The hyperfine ground state of a colour centre with 15 nuclei

A spin 1/2, S₁, has H = Σ A S₁·I (model values, MHz) with 2 × ¹³C (I = 1/2, A = 50), 1 × ¹³C (I = 1/2, A = 40), 6 × ¹³C (I = 1/2, A = 4), 3 × ¹³C (I = 1/2, A = 3), 1 × ¹³C (I = 1/2, A = 1), 1 × ¹³C (I = 1/2, A = −24) and 1 × ¹⁴N (I = 1, A = −60). Bound the lowest energy E₀.

Bounds are rounded outwards (lower ones down, upper ones up), term by term in the sums for δ. Errors come from the printed bounds.

E₀ is at least the sum of the minima of H's parts, and for spins a ≤ b a dot product lies between −a(b+1) and ab. Nucleus by nucleus, E₀ ≥ −2×50×(1/2)×(1/2 + 1) − 40×(1/2)×(1/2 + 1) − 6×4×(1/2)×(1/2 + 1) − 3×3×(1/2)×(1/2 + 1) − 1×(1/2)×(1/2 + 1) − 24×(1/2)×(1/2) − 60×(1/2)×1 = −166.5.

Call the groups' total spins S₂ to S₈. A star of bonds has no sign problem, so by Perron–Frobenius the ground state has each at its largest size, K = 2×1/2 = 1 for S₂, 1/2 for S₃, 6×1/2 = 3 for S₄, 3×1/2 = 3/2 for S₅, 1/2 for S₆, 1/2 for S₇ and 1 for S₈. Lieb–Mattis gives its total spin, S = |1 + 1/2 + 3 + 3/2 + 1/2 − 1/2 − 1 − 1/2| = 9/2. The collinear state gives E₀ ≤ −(1/2)×(50×1 + 40×1/2 + 4×3 + 3×3/2 + 1×1/2 + 24×1/2 + 60×1) = −79.5, and group by group E₀ ≥ −50×(1/2)×(1 + 1) − 40×(1/2)×(1/2 + 1) − 4×(1/2)×(3 + 1) − 3×(1/2)×(3/2 + 1) − 1×(1/2)×(1/2 + 1) − 24×(1/2)×(1/2) − 60×(1/2)×1 = −128.5.

Slice the couplings into nested layers, each with one coupling to a sum of spins S(…):
  10 S₁·S₂ ≥ −10×(1/2)×(1 + 1) = −10
  36 S₁·S(2,3) ≥ −36×(1/2)×(3/2 + 1) = −45
  S₁·S(2,3,4) ≥ −1×(1/2)×(9/2 + 1) = −2.75
  2 S₁·S(2,3,4,5) ≥ −2×(1/2)×(6 + 1) = −7
  S₁·S(2…6) ≥ −1×(1/2)×(13/2 + 1) = −3.75
  −24 S₁·S₇ ≥ −24×(1/2)×(1/2) = −6
  −60 S₁·S₈ ≥ −60×(1/2)×1 = −30
So E₀ ≥ −104.5.

The negative couplings give at least −36, and the positive ones can be treated better. For spin 1/2 and A > 0 the ground state has every group up and the central spin down, mixed with single flip-flops. Its energy is −ΣAK/2 − δ, where the secular equation reads δ = Σ A²K/(2ΣAK + 2δ − A). Here 2ΣAK = 174 and A²K = 50²×1 = 2500, 40²×1/2 = 800, 4²×3 = 48, 3²×3/2 = 13.5, 1²×1/2 = 0.5. The right side falls with δ, so upper and lower bounds alternate, starting from half the largest A:
  δ ≤ 25 gives δ ≥ 2500/174 + 800/184 + 48/220 + 13.5/221 + 0.5/223 ≥ 14.36 + 4.34 + 0.21 + 0.06 + 0.002 = 18.972
  δ ≥ 18.972 gives δ ≤ 2500/161.944 + 800/171.944 + 48/207.944 + 13.5/208.944 + 0.5/210.944 ≤ 15.44 + 4.66 + 0.24 + 0.07 + 0.003 = 20.413
  δ ≤ 20.413 gives δ ≥ 2500/164.826 + 800/174.826 + 48/210.826 + 13.5/211.826 + 0.5/213.826 ≥ 15.167 + 4.575 + 0.227 + 0.063 + 0.002 = 20.034
  δ ≥ 20.034 gives δ ≤ 2500/164.068 + 800/174.068 + 48/210.068 + 13.5/211.068 + 0.5/213.068 ≤ 15.238 + 4.596 + 0.229 + 0.064 + 0.003 = 20.13
So E₀ ≥ −36 − (174/4 + 20.13) = −99.63.

From above, couple spins of sizes a and b to c (a ⊗ b → c), step by step. In a coupled state Sᵢ acts as gᵢS(X) (projection theorem), with g = 1 at first. Joining X to Y adds the energy G times the product S(X)·S(Y), where G = Σ A gᵢgⱼ over the bonds between them:
  Align S(1,7,8) to 2: g = 1/4 for spin 1/2 and 1/2 for spin 1, inner bonds −24×0.25 − 60×0.5 = −36.
  Align S(2,3) to 3/2: g = 1/3 for spin 1/2 and 2/3 for spin 1.
  Align S(4,5) to 9/2: g = 1/3 for spin 3/2 and 2/3 for spin 3.
  S(1,7,8) with S(2,3), 2 ⊗ 3/2 → 1/2: product (0.75 − 6 − 3.75)/2 = −4.5, G = 50×(1/4)×(2/3) + 40×(1/4)×(1/3) = 35/3, energy −52.5; g scales by (6 − 4.5)/0.75 = 2 and −1.
  S(1,2,3,7,8) with S(4,5), 1/2 ⊗ 9/2 → 4: product (20 − 0.75 − 24.75)/2 = −2.75, G = 4×(1/2)×(2/3) + 3×(1/3)×(1/2) = 11/6, energy −121/24; g scales by (0.75 − 2.75)/20 = −1/10 and 11/10.
  S(1…5,7,8) with S₆, 4 ⊗ 1/2 → 9/2: product (24.75 − 20 − 0.75)/2 = 2, G = 1×(−1/20) = −0.05, energy −0.1.
So E₀ ≤ −36 − 52.5 − 121/24 − 0.1 < −93.641, with S = 9/2.

Diagonalizing 175 states certifies −96.728 ≤ E₀ ≤ −96.727 MHz. Measured from the upper end, and relative to the 17.227 that it gains below the collinear state, the errors are 405% for nuclei, 184% for groups, 45% for layers, 17% for δ and 18% for the coupled state. At total Sᶻ = 9/2, ⟨Sᶻ⟩ ≈ −0.277 for S₁, 0.602 for S₂, 0.318 for S₃, 2.904 for S₄, 1.471 for S₅, 0.499 for S₆, −0.366 for S₇ and −0.651 for S₈.